Anderson's cluster bound for the quantum Blume–Capel model on the infinite simple cubic lattice

Each site is bonded to its six nearest neighbours. For spins 1, H = Σ J SᵢᶻSⱼᶻ + Σ D (Sᵢᶻ)² − Σ h Sᵢˣ. Enclose the ground-state energy per site, e₀, for
  (a) J = −1; D = 1; h = 2
  (b) J = −1; D = 2; h = 6

Bounds are rounded outwards (lower ones down, upper ones up). Percentages come from the rounded numbers as printed.

(a) The lattice contains a square, with bonds 1–2, 1–4, 2–3, 3–4. Let K be the same model on this cluster, with J = −3; D = 1; h = 2. Its couplings total ΣJ = −12, ΣD = 4, Σh = 8, which is what H has for 4 sites, counting half of each bond at a site. The lattice's symmetries reach every site and every bond, so all copies of K add up to a multiple of H. Hence e₀ is at least K's lowest level divided by that number of sites.

To avoid roots, write each coefficient as ψ times √2 for every site with Sᶻ = 0. No off-diagonal element is positive, so by Perron–Frobenius some ground state is nonnegative and has every symmetry. Up to the site permutations (1 2 3 4) and (1 3), and flipping all spins, the amplitudes (with their weights) are ψ₁ on ↑↑↑↑ (2), ψ₂ on ↑↑↑0 (16), ψ₃ on ↑↑↑↓ (8), ψ₄ on ↑↑00 (32), ψ₅ on ↑↑0↓ (32), ψ₆ on ↑↑↓↓ (4), ψ₇ on ↑0↑0 (16), ψ₈ on ↑0↑↓ (16), ψ₉ on ↑000 (64), ψ₁₀ on ↑00↓ (32), ψ₁₁ on ↑0↓0 (16), ψ₁₂ on ↑↓↑↓ (2), ψ₁₃ on 0000 (16). The weight w counts the configurations that share an amplitude, times 2 for each site with Sᶻ = 0. K is symmetric for the squared norm Σ wψ², and ⟨K⟩ = Σ wψ(Kψ)/Σ wψ². On the amplitudes, K acts as
  (Kψ)₁ = −8ψ₁ − 8ψ₂
  (Kψ)₂ = −ψ₁ − 3ψ₂ − ψ₃ − 4ψ₄ − 2ψ₇
  (Kψ)₃ = −2ψ₂ + 4ψ₃ − 4ψ₅ − 2ψ₈
  (Kψ)₄ = −2ψ₂ − ψ₄ − 2ψ₅ − 4ψ₉
  (Kψ)₅ = −ψ₃ − 2ψ₄ + 3ψ₅ − ψ₆ − 2ψ₁₀ − 2ψ₁₁
  (Kψ)₆ = −8ψ₅ + 4ψ₆
  (Kψ)₇ = −2ψ₂ + 2ψ₇ − 2ψ₈ − 4ψ₉
  (Kψ)₈ = −ψ₃ − 2ψ₇ + 9ψ₈ − 4ψ₁₀ − ψ₁₂
  (Kψ)₉ = −2ψ₄ − ψ₇ + ψ₉ − 2ψ₁₀ − ψ₁₁ − 2ψ₁₃
  (Kψ)₁₀ = −2ψ₅ − 2ψ₈ − 4ψ₉ + 5ψ₁₀
  (Kψ)₁₁ = −4ψ₅ − 4ψ₉ + 2ψ₁₁
  (Kψ)₁₂ = −8ψ₈ + 16ψ₁₂
  (Kψ)₁₃ = −8ψ₉
For any positive ψ, the lowest level is a weighted average of the entry-by-entry ratios Kψ/ψ, as the overlap of ψ with that nonnegative ground state shows. So the least ratio is a lower bound (Barta). ψ = (98, 21, 5, 7, 3, 2, 5, 2, 3, 2, 3, 1, 3) gives Kψ = (−952, −204, −38, −67, −22, −16, −48, −6, −29, −12, −18, 0, −24), so e₀ ≥ (−68/7)/4 = −17/7 ≥ −2.4286.

For an upper bound, give every site the unnormalized amplitudes (5, √2, 0) on ↑, 0, ↓, with ⟨Sᶻ⟩ = 25/27, ⟨(Sᶻ)²⟩ = 25/27 and ⟨Sˣ⟩ = 10/27. With 3 bonds per site, e₀ ≤ −3·(25/27)·(25/27) + 25/27 − 2·(10/27) = −580/243 ≤ −2.3868.

Hence −2.4286 ≤ e₀ ≤ −2.3868, a gap of 1.4% of the trial energy's depth below the spectrum's mean (at 2/3).

(b) The lattice contains a square, with bonds 1–2, 1–4, 2–3, 3–4. Let K be the same model on this cluster, with J = −3; D = 2; h = 6. Its couplings total ΣJ = −12, ΣD = 8, Σh = 24, which is what H has for 4 sites.

Now
  (Kψ)₁ = −4ψ₁ − 24ψ₂
  (Kψ)₂ = −3ψ₁ − 3ψ₃ − 12ψ₄ − 6ψ₇
  (Kψ)₃ = −6ψ₂ + 8ψ₃ − 12ψ₅ − 6ψ₈
  (Kψ)₄ = −6ψ₂ + ψ₄ − 6ψ₅ − 12ψ₉
  (Kψ)₅ = −3ψ₃ − 6ψ₄ + 6ψ₅ − 3ψ₆ − 6ψ₁₀ − 6ψ₁₁
  (Kψ)₆ = −24ψ₅ + 8ψ₆
  (Kψ)₇ = −6ψ₂ + 4ψ₇ − 6ψ₈ − 12ψ₉
  (Kψ)₈ = −3ψ₃ − 6ψ₇ + 12ψ₈ − 12ψ₁₀ − 3ψ₁₂
  (Kψ)₉ = −6ψ₄ − 3ψ₇ + 2ψ₉ − 6ψ₁₀ − 3ψ₁₁ − 6ψ₁₃
  (Kψ)₁₀ = −6ψ₅ − 6ψ₈ − 12ψ₉ + 7ψ₁₀
  (Kψ)₁₁ = −12ψ₅ − 12ψ₉ + 4ψ₁₁
  (Kψ)₁₂ = −24ψ₈ + 20ψ₁₂
  (Kψ)₁₃ = −24ψ₉
ψ = (94, 66, 36, 58, 39, 33, 48, 27, 53, 37, 45, 16, 61) gives Kψ = (−1960, −1374, −738, −1208, −813, −672, −1002, −564, −1109, −773, −924, −328, −1272), so e₀ ≥ (−1109/53)/4 = −1109/212 ≥ −5.2312.

For an upper bound, give every site the unnormalized amplitudes (4, 4√2, 3) on ↑, 0, ↓, with ⟨Sᶻ⟩ = 7/57, ⟨(Sᶻ)²⟩ = 25/57 and ⟨Sˣ⟩ = 56/57. With 3 bonds per site, e₀ ≤ −3·(7/57)·(7/57) + 2·(25/57) − 6·(56/57) = −5483/1083 ≤ −5.0627.

Hence −5.2312 ≤ e₀ ≤ −5.0627, a gap of 2.6% of the trial energy's depth below the spectrum's mean (at 4/3).